The order of the levels of a Gaussian shell

In the continuum in three dimensions, H = −∇² + V(r) (ħ = 1, mass ½), with V(r) = −40e^(−(r − 2)²). A level's label starts with its number of radial nodes plus one. In what order do the lowest levels come, and how short a proof does each step have?

Bounds are rounded outwards (lower ones down, upper ones up), and each staircase's heights away from the curve that it bounds, sometimes with an extra margin. Gaps between levels come from the printed numbers.

At a fixed energy ε, the reduced radial function obeys w″ = Qw, with Q = ℓ(ℓ + 1)/r² + (V − ε). By Sturm's theorem its zeros count the sector's levels below ε, and raising Q can only remove zeros. So a staircase above Q can prove that one level is below ε, and a staircase below Q that the next is above. The table lists consecutive levels from a validated integration, with the running number of states, not counting spin. It then gives the gap to the next level, between the middles of their intervals and relative to the lower one's binding energy, a separating ε, and the fewest steps found for the two staircases, with at most 60 each and round radii.

level | E between | states | gap | ε | steps
1s | −34.053 and −34.052 | 1 | 1.6% | – | none found
1p | −33.517 and −33.516 | 4 | 3.1% | −33 | 32 + 24
1d | −32.47 and −32.46 | 9 | 4.8% | −31.7 | 23 + 16
1f | −30.92 and −30.91 | 16 | 6.4% | −29.9 | 18 + 12
1g | −28.93 and −28.92 | 25 | 8.4% | −27.7 | 15 + 10
1h | −26.51 and −26.50 | 36 | 11% | −25 | 13 + 9
1i | −23.719 and −23.718 | 49 | 3.2% | – | none found
2s | −22.971 and −22.970 | 50 | 2.8% | – | none found
2p | −22.333 and −22.332 | 53 | – | – | –

Two of these pairs of staircases are written out below. On a step of height ±k², let a be k times its length. Then y = w′/w becomes k(y + k tanh a)/(k + y tanh a) for +k², and k(y − k tan a)/(k + y tan a) for −k². w starts at zero, and the last step adds a zero if it's entered with y < −k. A wall is an infinitely high step, which starts w at zero or ends the count. Each row gives the radius where a step ends, its height (proved in interval arithmetic), a, the new y and the zeros so far. The proof itself uses unrounded a and y.

For 1g < −27.7, Q = 20/r² + 27.7 − 40e^(−(r − 2)²), and a staircase above Q must give at least one zero:
r | height | a | y | zeros
1.1 | wall | – | ∞ | 0
1.4 | 26.44 | 1.543 | 5.635 | 0
1.55 | 10 | 0.4743 | 3.935 | 0
1.65 | 3.36 | 0.1833 | 3.072 | 0
1.75 | −0.34 | 0.05831 | 2.323 | 0
1.85 | −3.34 | 0.1828 | 1.608 | 0
1.95 | −5.56 | 0.2358 | 0.8946 | 0
2.15 | −6.94 | 0.5269 | −0.5326 | 0
2.25 | −5.92 | 0.2433 | −1.202 | 0
2.35 | −4.06 | 0.2015 | −1.837 | 0
2.45 | −1.63 | 0.1277 | −2.455 | 0
2.55 | 1.22 | 0.1105 | −3.088 | 0
2.7 | 5.94 | 0.3656 | −4.017 | 0
2.95 | 13.78 | 0.9280 | −6.221 | 0
∞ | 28.62 | – | k ≈ 5.350 | 1

For 1h > −27.7, Q = 30/r² + 27.7 − 40e^(−(r − 2)²), and a staircase below Q must give no zeros:
r | height | a | y | zeros
1.5 | 9.88 | 4.715 | 3.144 | 0
1.65 | 3.33 | 0.2737 | 2.487 | 0
1.8 | −1.48 | 0.1825 | 1.643 | 0
1.9 | −3.6 | 0.1897 | 1.096 | 0
2.25 | −5.12 | 0.7920 | −0.8026 | 0
2.35 | −3.96 | 0.1990 | −1.311 | 0
2.45 | −2.26 | 0.1503 | −1.772 | 0
2.6 | 0.03 | 0.02598 | −2.408 | 0
2.8 | 4.23 | 0.4113 | −2.954 | 0
∞ | 10.43 | – | k ≈ 3.230 | 0

For 1h < −25, Q = 30/r² + 25 − 40e^(−(r − 2)²), and a staircase above Q must give at least one zero:
r | height | a | y | zeros
1.2 | wall | – | ∞ | 0
1.5 | 24.75 | 1.492 | 5.505 | 0
1.65 | 7.19 | 0.4022 | 3.660 | 0
1.75 | 0.64 | 0.08000 | 2.728 | 0
1.85 | −2.78 | 0.1667 | 1.919 | 0
1.95 | −5.34 | 0.2311 | 1.150 | 0
2.2 | −7.01 | 0.6619 | −0.6819 | 0
2.3 | −5.88 | 0.2425 | −1.377 | 0
2.4 | −3.87 | 0.1967 | −2.057 | 0
2.5 | −1.35 | 0.1162 | −2.763 | 0
2.65 | 3.06 | 0.2624 | −3.891 | 0
2.95 | 12.23 | 1.049 | −8.867 | 0
∞ | 26.43 | – | k ≈ 5.141 | 1

For 1i > −25, Q = 42/r² + 25 − 40e^(−(r − 2)²), and a staircase below Q must give no zeros:
r | height | a | y | zeros
1.5 | 12.51 | 5.305 | 3.537 | 0
1.65 | 5.03 | 0.3364 | 2.821 | 0
1.8 | −0.47 | 0.1028 | 1.931 | 0
1.9 | −2.97 | 0.1723 | 1.365 | 0
2.3 | −5.09 | 0.9024 | −0.8452 | 0
2.45 | −3.62 | 0.2854 | −1.614 | 0
2.6 | −0.68 | 0.1237 | −2.268 | 0
2.8 | 3.3 | 0.3633 | −2.894 | 0
∞ | 9.26 | – | k ≈ 3.043 | 0